Order of two Bloch levels at k = (0, 1, 0) in a base-centred monoclinic lattice with space group Cc

A particle in the infinite continuum has H = −∇² + V, with

V = −0.8 C₁ − 0.3 C₂ + 0.3 C₃
C₁ = sin x cos y
C₂ = sin(x − z) sin y
C₃ = sin 2x

The coordinates are the phases bᵢ·r of the conventional cell's reciprocal basis, so ∇² = ∂x² + 0.5∂x∂z + 0.75∂y² + 2∂z², with energies in units of ħ²b₁²/2m. Reciprocal vectors G = (h, j, l) have integer entries with h + j even, and |G|² = h² + 0.5hl + 0.75j² + 2l².

At Bloch vector k = (0, 1, 0), sector A is even under (x, y, z) → (x, −y, z + π). Sector B is odd under (x, −y, z + π). Bound their lowest levels, E_A and E_B, and Δ = E_B − E_A.

Bounds and percentage ranges are rounded outwards (lower limits down, upper ones up). Percentages, and bounds on Δ for this V, come from the printed numbers.

Term by term V ≥ −(0.8×1 + 0.3×1 + 0.3×1) = −1.4, and subdividing the cell proves V ≥ v = −1.02.

Sector A has symmetrized waves of kinetic energy 0.75, 1, 1, …, of which ten are needed.

function | kinetic energy t | mean square
f₁ = cos y | 0.75 | 1/2
f₂ = cos x | 1 | 1/2
f₃ = sin x | 1 | 1/2
f₄ = sin y cos z | 2.75 | 1/4
f₅ = sin x cos 2y | 4 | 1/4
f₆ = cos 2x cos y | 4.75 | 1/4
f₇ = sin 2x cos y | 4.75 | 1/4
f₈ = sin(x − z) sin 2y | 5.5 | 1/4
f₉ = cos(2x − z) sin y | 5.75 | 1/4
f₁₀ = cos 3x | 9 | 1/2

C₁f₁ = (1/2) f₃ + (1/2) f₅
C₂f₁ = (1/2) f₈
C₃f₁ = f₇
Vf₁ = −0.4 f₃ − 0.4 f₅ + 0.3 f₇ − 0.15 f₈
C₁f₃ = (1/2) f₁ − (1/2) f₆
C₂f₃ = (1/2) f₄ − (1/2) f₉
C₃f₃ = (1/2) f₂ − (1/2) f₁₀
Vf₃ = −0.4 f₁ + 0.15 f₂ − 0.15 f₄ + 0.4 f₆ + 0.15 f₉ − 0.15 f₁₀

So f₁ has energy θ = 0.75, and squared couplings (after normalization) w₃ = 0.4² = 0.16, w₅ = 0.4²/2 = 0.08, w₇ = 0.3²/2 = 0.045 and w₈ = 0.15²/2 = 0.01125. Orthogonal to f₁ and f₃, H ≥ t + v ≥ 1 − 1.02 = −0.02. So E = −0.048 is a lower bound if the Schur complement of H − E on f₁ and f₃ is nonnegative. Each other function lowers that by at most the product of its couplings over t + v − E, which leaves 1/2 × [[a, b], [b, c]], with
a = 0.798 − 0.08/3.028 − 0.045/3.778 − 0.01125/4.528 ≥ 0.7571
c = 1.048 − 0.0225/0.028 − 0.01125/1.778 − 0.08/3.778 − 0.01125/4.778 − 0.0225/8.028 ≥ 0.2117
b = −0.4
As a > 0 and ac ≥ b², E_A ≥ −0.048. From above, f₁ + u f₃ has energy (0.75 − 0.8 u + u²)/(1 + u²), and u = 0.74 gives E_A ≤ 0.456.

Sector B starts at t = 0.75, 2.5, 2.5, …, of which 14 are needed.

function | t | mean square
g₁ = sin y | 0.75 | 1/2
g₂ = sin(x − z) | 2.5 | 1/2
g₃ = cos y cos z | 2.75 | 1/4
g₄ = sin x sin 2y | 4 | 1/4
g₅ = cos x sin 2y | 4 | 1/4
g₆ = sin 2x sin y | 4.75 | 1/4
g₇ = cos 2x sin y | 4.75 | 1/4
g₈ = sin(x − z) cos 2y | 5.5 | 1/4
g₉ = cos(2x − z) cos y | 5.75 | 1/4
g₁₀ = sin 3y | 6.75 | 1/2
g₁₁ = cos 3y cos z | 8.75 | 1/4
g₁₂ = cos 2x sin 3y | 10.75 | 1/4
g₁₃ = cos(2x − z) cos 3y | 11.75 | 1/4
g₁₄ = cos 3x sin 2y | 12 | 1/4

C₁g₁ = (1/2) g₄
C₂g₁ = (1/2) g₂ − (1/2) g₈
C₃g₁ = g₆
Vg₁ = −0.15 g₂ − 0.4 g₄ + 0.3 g₆ + 0.15 g₈
C₁g₄ = (1/4) g₁ − (1/4) g₇ + (1/4) g₁₀ − (1/4) g₁₂
C₂g₄ = (1/4) g₃ − (1/4) g₉ − (1/4) g₁₁ + (1/4) g₁₃
C₃g₄ = (1/2) g₅ − (1/2) g₁₄
Vg₄ = −0.2 g₁ − 0.075 g₃ + 0.15 g₅ + 0.2 g₇ + 0.075 g₉ − 0.2 g₁₀ + 0.075 g₁₁ + 0.2 g₁₂ − 0.075 g₁₃ − 0.15 g₁₄

Here θ = 0.75, and w₂ = 0.15² = 0.0225, w₄ = 0.4²/2 = 0.08, w₆ = 0.3²/2 = 0.045 and w₈ = 0.15²/2 = 0.01125. Keeping g₁ and g₄, with E = 0.6796 below 2.5 − 1.02:
a = 0.0704 − 0.0225/0.8004 − 0.045/3.0504 − 0.01125/3.8004 ≥ 0.02457
c = 1.6602 − 0.0028125/1.0504 − 0.01125/2.3004 − 0.02/3.0504 − 0.0028125/4.0504 − 0.04/5.0504 − 0.0028125/7.0504 − 0.02/9.0504 − 0.0028125/10.0504 − 0.01125/10.3004 ≥ 1.63348
b = −0.2
As a > 0 and ac ≥ b², E_B ≥ 0.6796. From above, g₁ + u g₄ has energy (0.75 − 0.4 u + 2 u²)/(1 + 0.5 u²), and u = 0.12 gives E_B ≤ 0.7256.

So far 0.2236 ≤ Δ ≤ 0.7736, which already puts A lower. Now let P project on a sector's n functions of least kinetic energy, listed above or not. Ritz's upper bound ignores the rest. Schur's lower bound keeps the couplings to them, but lowers V to −1.02 among them. Aronszajn's lowers W = V + 1.02 ≥ 0 to WP(PWP)⁻¹PW, and also bounds the second level, which Temple's inequality needs.

sector | n | Ritz (upper) | Schur | Aronszajn | Temple | (upper − best lower)/splitting | time
A | 1 | 0.75 | −0.20 | −0.07 | no bound | 278% | 4 ms
A | 3 | 0.442 | 0.392 | 0.396 | 0.143 | 16% | 5 ms
A | 7 | 0.426 | 0.398 | 0.400 | 0.236 | 8.8% | 5 ms
A | 16 | 0.4055 | 0.4038 | 0.4039 | 0.3835 | 0.54% | 6 ms
A | 36 | 0.404130 | 0.404068 | 0.404069 | 0.402830 | 0.021% | 7 ms
A | 85 | 0.40407324 | 0.40407303 | 0.40407303 | 0.40406472 | 7.1×10⁻⁵% | 18 ms
B | 1 | 0.750 | 0.669 | 0.675 | 0.532 | 25% | 4 ms
B | 3 | 0.738 | 0.684 | 0.686 | 0.596 | 18% | 4 ms
B | 7 | 0.737 | 0.684 | 0.687 | 0.646 | 17% | 4 ms
B | 17 | 0.69898 | 0.69868 | 0.69869 | 0.69757 | 0.098% | 5 ms
B | 40 | 0.6987278 | 0.6987229 | 0.6987229 | 0.6986808 | 0.0017% | 8 ms

Hence 0.29464966 ≤ Δ ≤ 0.29465477, and A is lower. Among all the levels at this k (uncertified), E_A is band 1 and E_B is band 2.

First-order perturbation theory gives Δ = 0, missing the splitting. Second order gives 0.75 − 0.16/0.25 − 0.08/3.25 − 0.045/4 − 0.01125/4.75 ≈ 0.07177 for A, which is provably too low, by about 113% of |Δ|. For B it gives 0.75 − 0.0225/1.75 − 0.08/3.25 − 0.045/4 − 0.01125/4.75 ≈ 0.69891, which is provably too high, by 0.061% to 0.064% of |Δ|.

With λV in place of V, the two unrounded second-order sums predict Δ ≈ 0.6271 λ².

λ | predicted | certified Δ
−1 | 0.627 | [0.294, 0.295]
0.25 | 0.0392 | [0.0348, 0.0349]
0.5 | 0.157 | [0.111, 0.112]
1 | 0.627 | [0.294, 0.295]
2 | 2.51 | [0.656, 0.657]
4 | 10.0 | [1.18, 1.19]